Bounding H² instead of H: six Majorana fermions with six couplings

The γᵢ are Hermitian, with γᵢγⱼ + γⱼγᵢ = 2δᵢⱼ, and act on 8 states, of both fermion parities. A string is a Hermitian product such as iγ₁γ₂, and squares to 1. Enclose the lowest eigenvalue E₀ of
  (a) H = iγ₂γ₆ + γ₁γ₂γ₃γ₄ + γ₁γ₂γ₃γ₆ + γ₁γ₂γ₄γ₅ + γ₁γ₃γ₄γ₅ − γ₃γ₄γ₅γ₆
  (b) H = −3iγ₂γ₆ + γ₁γ₂γ₃γ₄ − 3γ₁γ₂γ₃γ₆ − 3γ₁γ₂γ₄γ₅ + 2γ₁γ₃γ₄γ₅ + γ₃γ₄γ₅γ₆
  (c) H = 3iγ₂γ₆ + 2γ₁γ₂γ₃γ₄ + γ₁γ₂γ₃γ₆ − γ₁γ₂γ₄γ₅ + 3γ₁γ₃γ₄γ₅ + γ₃γ₄γ₅γ₆

Bounds are rounded outwards (lower ones down, upper ones up). Percentages come from the rounded numbers as printed.

(a) A sum Σ aP of mutually anticommuting strings squares to Σ a², so it is at least −√(Σ a²). Splitting the terms into such groups,
  γ₁γ₂γ₃γ₄ + γ₁γ₂γ₄γ₅ + γ₁γ₃γ₄γ₅ ≥ −√(1 + 1 + 1) = −√3
  iγ₂γ₆ − γ₃γ₄γ₅γ₆ ≥ −√(1 + 1) = −√2
  γ₁γ₂γ₃γ₆ ≥ −1
and E₀ ≥ −1 − √2 − √3 ≥ −4.1463.

In H², only commuting pairs leave cross terms:
  2(iγ₂γ₆)(γ₁γ₂γ₃γ₆) = 2iγ₁γ₃
  2(iγ₂γ₆)(γ₁γ₃γ₄γ₅) = −2iγ₁γ₂γ₃γ₄γ₅γ₆
  2(γ₁γ₂γ₃γ₄)(−γ₃γ₄γ₅γ₆) = 2γ₁γ₂γ₅γ₆
  2(γ₁γ₂γ₃γ₆)(γ₁γ₂γ₄γ₅) = −2γ₃γ₄γ₅γ₆
  2(γ₁γ₂γ₃γ₆)(γ₁γ₃γ₄γ₅) = 2γ₂γ₄γ₅γ₆
  2(γ₁γ₂γ₃γ₆)(−γ₃γ₄γ₅γ₆) = 2γ₁γ₂γ₄γ₅
  2(γ₁γ₂γ₄γ₅)(−γ₃γ₄γ₅γ₆) = 2γ₁γ₂γ₃γ₆
So H² = 6 + 2iγ₁γ₃ − 2iγ₁γ₂γ₃γ₄γ₅γ₆ + 2γ₁γ₂γ₅γ₆ − 2γ₃γ₄γ₅γ₆ + 2γ₂γ₄γ₅γ₆ + 2γ₁γ₂γ₄γ₅ + 2γ₁γ₂γ₃γ₆. Shifting H cancels γ₃γ₄γ₅γ₆, γ₁γ₂γ₄γ₅ and γ₁γ₂γ₃γ₆: (H − 1)² = 7 + 2iγ₁γ₃ − 2iγ₁γ₂γ₃γ₄γ₅γ₆ − 2iγ₂γ₆ + 2γ₁γ₂γ₅γ₆ − 2γ₁γ₂γ₃γ₄ + 2γ₂γ₄γ₅γ₆ − 2γ₁γ₃γ₄γ₅.

Grouping again,
  −2γ₁γ₂γ₃γ₄ − 2γ₁γ₃γ₄γ₅ ≤ √(4 + 4) = 2√2
  2γ₁γ₂γ₅γ₆ + 2γ₂γ₄γ₅γ₆ ≤ √(4 + 4) = 2√2
  2iγ₁γ₃ − 2iγ₂γ₆ − 2iγ₁γ₂γ₃γ₄γ₅γ₆ ≤ 6 (term by term)
Thus (H − 1)² ≤ 13 + 4√2 and E₀ ≥ −3.3194.

For an upper bound, start from the state with iγ₁γ₃ = iγ₄γ₅ = 1, iγ₂γ₆ = −1. With c = cos θ and s = sin θ, U = exp(iθG/2) has U†PU = cP + i·sPG if P anticommutes with G. Apply U for
  G = iγ₂γ₅, c₁ = 24/25, s₁ = −7/25
Only products of the fixed strings have nonzero means in the starting state, so ⟨iγ₂γ₆⟩ = ⟨γ₁γ₂γ₃γ₆⟩ = ⟨γ₁γ₃γ₄γ₅⟩ = −c₁ = −24/25, ⟨γ₁γ₂γ₃γ₄⟩ = s₁ = −7/25, ⟨γ₁γ₂γ₄γ₅⟩ = ⟨γ₃γ₄γ₅γ₆⟩ = 0. This gives ⟨H⟩ = −24/25 − 7/25 − 24/25 − 24/25 = −3.16.

Hence −3.3194 ≤ E₀ ≤ −3.16, a gap of 5.0% of the trial energy's depth below the spectrum's mean (at 0). Numerically (uncertified) E₀ ≈ −3.2361, so the lower bound has 52% of the slack.

(b) Grouping the terms,
  γ₁γ₂γ₃γ₄ − 3γ₁γ₂γ₄γ₅ − 3iγ₂γ₆ ≥ −√(1 + 9 + 9) = −√19
  2γ₁γ₃γ₄γ₅ + γ₃γ₄γ₅γ₆ ≥ −√(4 + 1) = −√5
  −3γ₁γ₂γ₃γ₆ ≥ −3
and E₀ ≥ −3 − √5 − √19 ≥ −9.5950.

The cross terms are
  2(−3iγ₂γ₆)(−3γ₁γ₂γ₃γ₆) = 18iγ₁γ₃
  2(−3iγ₂γ₆)(2γ₁γ₃γ₄γ₅) = 12iγ₁γ₂γ₃γ₄γ₅γ₆
  2(γ₁γ₂γ₃γ₄)(γ₃γ₄γ₅γ₆) = −2γ₁γ₂γ₅γ₆
  2(−3γ₁γ₂γ₃γ₆)(−3γ₁γ₂γ₄γ₅) = −18γ₃γ₄γ₅γ₆
  2(−3γ₁γ₂γ₃γ₆)(2γ₁γ₃γ₄γ₅) = −12γ₂γ₄γ₅γ₆
  2(−3γ₁γ₂γ₃γ₆)(γ₃γ₄γ₅γ₆) = 6γ₁γ₂γ₄γ₅
  2(−3γ₁γ₂γ₄γ₅)(γ₃γ₄γ₅γ₆) = 6γ₁γ₂γ₃γ₆
So H² = 33 + 18iγ₁γ₃ + 12iγ₁γ₂γ₃γ₄γ₅γ₆ − 2γ₁γ₂γ₅γ₆ − 18γ₃γ₄γ₅γ₆ − 12γ₂γ₄γ₅γ₆ + 6γ₁γ₂γ₄γ₅ + 6γ₁γ₂γ₃γ₆.

Grouping again,
  18iγ₁γ₃ − 18γ₃γ₄γ₅γ₆ ≤ √(324 + 324) = 18√2
  6γ₁γ₂γ₄γ₅ − 2γ₁γ₂γ₅γ₆ − 12γ₂γ₄γ₅γ₆ ≤ √(36 + 4 + 144) = 2√46
  6γ₁γ₂γ₃γ₆ + 12iγ₁γ₂γ₃γ₄γ₅γ₆ ≤ 18 (term by term)
Thus H² ≤ 51 + 18√2 + 2√46 and E₀ ≥ −9.488.

For an upper bound, start from the state with iγ₁γ₃ = iγ₄γ₅ = iγ₂γ₆ = 1. Apply U for
  G = iγ₂γ₃, c₁ = 4/5, s₁ = 3/5
Then ⟨iγ₂γ₆⟩ = c₁ = 4/5, ⟨γ₁γ₂γ₃γ₄⟩ = 0, ⟨γ₁γ₂γ₃γ₆⟩ = 1, ⟨γ₁γ₂γ₄γ₅⟩ = s₁ = 3/5, ⟨γ₁γ₃γ₄γ₅⟩ = −c₁ = −4/5, ⟨γ₃γ₄γ₅γ₆⟩ = −s₁ = −3/5. This gives ⟨H⟩ = −3·(4/5) − 3 − 3·(3/5) + 2·(−4/5) − 3/5 = −47/5 = −9.4.

Hence −9.488 ≤ E₀ ≤ −9.4, a gap of 0.94% of the trial energy's depth below the spectrum's mean (at 0). Numerically E₀ ≈ −9.4610, so the upper bound has 69% of the slack.

(c) Grouping the terms,
  2γ₁γ₂γ₃γ₄ − γ₁γ₂γ₄γ₅ + 3γ₁γ₃γ₄γ₅ ≥ −√(4 + 1 + 9) = −√14
  3iγ₂γ₆ + γ₃γ₄γ₅γ₆ ≥ −√(9 + 1) = −√10
  γ₁γ₂γ₃γ₆ ≥ −1
and E₀ ≥ −1 − √10 − √14 ≥ −7.9040.

The cross terms are
  2(3iγ₂γ₆)(γ₁γ₂γ₃γ₆) = 6iγ₁γ₃
  2(3iγ₂γ₆)(3γ₁γ₃γ₄γ₅) = −18iγ₁γ₂γ₃γ₄γ₅γ₆
  2(2γ₁γ₂γ₃γ₄)(γ₃γ₄γ₅γ₆) = −4γ₁γ₂γ₅γ₆
  2(γ₁γ₂γ₃γ₆)(−γ₁γ₂γ₄γ₅) = 2γ₃γ₄γ₅γ₆
  2(γ₁γ₂γ₃γ₆)(3γ₁γ₃γ₄γ₅) = 6γ₂γ₄γ₅γ₆
  2(γ₁γ₂γ₃γ₆)(γ₃γ₄γ₅γ₆) = −2γ₁γ₂γ₄γ₅
  2(−γ₁γ₂γ₄γ₅)(γ₃γ₄γ₅γ₆) = 2γ₁γ₂γ₃γ₆
So H² = 25 + 6iγ₁γ₃ − 18iγ₁γ₂γ₃γ₄γ₅γ₆ − 4γ₁γ₂γ₅γ₆ + 2γ₃γ₄γ₅γ₆ + 6γ₂γ₄γ₅γ₆ − 2γ₁γ₂γ₄γ₅ + 2γ₁γ₂γ₃γ₆. Shifting H cancels γ₃γ₄γ₅γ₆, γ₁γ₂γ₄γ₅ and γ₁γ₂γ₃γ₆: (H − 1)² = 26 + 6iγ₁γ₃ − 18iγ₁γ₂γ₃γ₄γ₅γ₆ − 6iγ₂γ₆ − 4γ₁γ₂γ₅γ₆ − 4γ₁γ₂γ₃γ₄ + 6γ₂γ₄γ₅γ₆ − 6γ₁γ₃γ₄γ₅.

Grouping again,
  −4γ₁γ₂γ₃γ₄ − 6γ₁γ₃γ₄γ₅ ≤ √(16 + 36) = 2√13
  −4γ₁γ₂γ₅γ₆ + 6γ₂γ₄γ₅γ₆ ≤ √(16 + 36) = 2√13
  6iγ₁γ₃ − 6iγ₂γ₆ − 18iγ₁γ₂γ₃γ₄γ₅γ₆ ≤ 30 (term by term)
Thus (H − 1)² ≤ 56 + 4√13 and E₀ ≥ −7.3918.

For an upper bound, start from the state with iγ₁γ₃ = iγ₄γ₅ = 1, iγ₂γ₆ = −1. Apply U for
  G = iγ₂γ₅, c₁ = 24/25, s₁ = −7/25
Then ⟨iγ₂γ₆⟩ = ⟨γ₁γ₂γ₃γ₆⟩ = ⟨γ₁γ₃γ₄γ₅⟩ = −c₁ = −24/25, ⟨γ₁γ₂γ₃γ₄⟩ = s₁ = −7/25, ⟨γ₁γ₂γ₄γ₅⟩ = ⟨γ₃γ₄γ₅γ₆⟩ = 0. This gives ⟨H⟩ = 3·(−24/25) + 2·(−7/25) − 24/25 + 3·(−24/25) = −7.28.

Hence −7.3918 ≤ E₀ ≤ −7.28, a gap of 1.5% of the trial energy's depth below the spectrum's mean (at 0). Numerically E₀ ≈ −7.3246, so the lower bound has 60% of the slack.